Gap at charge neutrality of a Dirac cone in a square superlattice with plane group p4gm

In the infinite plane, H = σ·p + U + mσz with p = −i∇ and

U = −0.8 C₁
m = 0.3
C₁ = sin 2x sin y − sin x sin 2y

The coordinates are the phases of the reciprocal basis vectors b₁ and b₂, the second anticlockwise of the first, and energies are in units of ħ|b₁| times the cone's velocity. Reciprocal vectors G = (h, j) have integer entries, and |G|² = h² + j². Number the bands in order as …, −1, 1, …, continuing from the bare cones. Bound Δ = min E₁(k) − max E₋₁(k).

Bounds, including those on ‖W‖ and |k| below, are rounded outwards (lower ones down, upper ones up). Percentages and bounds on Δ come from the printed numbers.

Subdivision bounds the two entries of W = U + mσz: −0.94 ≤ 0.3 − 0.8 C₁ ≤ 1.54 and −1.54 ≤ −0.3 − 0.8 C₁ ≤ 0.94. So ‖W‖ ≤ 1.54.

H has no lowest level, so a truncated matrix A gives no bound by itself. In the window |E| < 0.8, and for |k| ≤ 0.708, an omitted wave keeps a margin d = |G| − 0.708 − 1.54 − 0.8. If every d is positive, the omitted block of H − E has an inverse between ±1/d, even while W is being switched on. So by the Schur complement, with N states kept, bands −1 and 1 lie between levels N/2 and N/2 + 1 of A − R and the same levels of A + R, where R = Σ W|p⟩⟨p|W/d over the omitted states. A bound counts only if it falls inside the window. Where a coarse search puts the edges:

states | least d | E₋₁ at Γ, in A | certified | E₁ at Γ, in A | certified
18 | (√4 − 0.708) − 2.34 ≈ −1.05 | −0.3000 | no bound | 0.3000 | no bound
42 | (√8 − 0.708) − 2.34 ≈ −0.22 | −0.2628 | no bound | 0.2628 | no bound
90 | (√16 − 0.708) − 2.34 ≈ 0.95 | −0.2617 | [−0.273, −0.250] | 0.2617 | [0.250, 0.273]
162 | (√26 − 0.708) − 2.34 ≈ 2.05 | −0.26009 | [−0.26022, −0.25994] | 0.26009 | [0.25994, 0.26022]

In A, E₋₁ is too low with 18, 42 or 90 states, and E₁ is too high with 18, 42 or 90 states. The lattice's symmetries, with the spin turned to match and time reversed for each reflection, leave 1/8 of the zone, a triangle with corners Γ = (0, 0), X = (1/2, 0) and M = (1/2, 1/2).

k | bare cones | E₋₁ | E₁
Γ | 0, 0 | [−0.261, −0.259] | [0.259, 0.261]
X | −0.50, 0.50 | [−0.531, −0.529] | [0.529, 0.531]
M | −0.71, 0.71 | [−0.692, −0.690] | [0.690, 0.692]

A is affine in k. On a triangle, the top Ritz value of A + R in the centre's states up to band −1 is convex, and so greatest at a corner. Six triangles give E₋₁ ≤ −0.252:

corners | top Ritz value there
Γ, (1/8, 0), (1/16, 1/16) | −0.252, −0.278, −0.269
(1/16, 1/16), (1/8, 0), (1/8, 1/8) | −0.270, −0.277, −0.301
(1/8, 0), (1/4, 0), (1/8, 1/8) | −0.280, −0.338, −0.294
(1/8, 1/8), (1/4, 0), (1/4, 1/4) | −0.300, −0.326, −0.404
(1/4, 0), X, (1/4, 1/4) | −0.338, −0.510, −0.381
(1/4, 1/4), X, M | −0.404, −0.470, −0.651

For E₁, add to A − R a large multiple of the projector on the centre's states up to band −1. By its rank, the least eigenvalue is still at most the level that bounds E₁. That is concave, and so least at a corner. Six triangles give E₁ ≥ 0.252:

corners | least eigenvalue there
Γ, (1/8, 0), (1/16, 1/16) | 0.252, 0.278, 0.269
(1/16, 1/16), (1/8, 0), (1/8, 1/8) | 0.270, 0.277, 0.301
(1/8, 0), (1/4, 0), (1/8, 1/8) | 0.280, 0.338, 0.294
(1/8, 1/8), (1/4, 0), (1/4, 1/4) | 0.300, 0.326, 0.404
(1/4, 0), X, (1/4, 1/4) | 0.338, 0.510, 0.381
(1/4, 1/4), X, M | 0.404, 0.470, 0.651

Conversely, E₋₁ ≥ −0.26022 at Γ and E₁ ≤ 0.26022 there too, so Δ ≤ 0.52044. The slack is the distance to that, as a share of its size. Now bisect the worst cell repeatedly, each half keeping its parent's bound if that is better.

triangles | max E₋₁ ≤ | min E₁ ≥ | Δ ≥ | slack | time
6 + 6 | −0.252 | 0.252 | 0.504 | 3.2% | 1.1 s
24 + 24 | −0.25994 | 0.25994 | 0.51988 | 0.11% | 4.6 s

So 0.51988 ≤ Δ ≤ 0.52044. Discarding the cells whose bounds rule them out puts the maximum within 0.023 of Γ and the minimum within 0.023 of Γ, up to symmetry.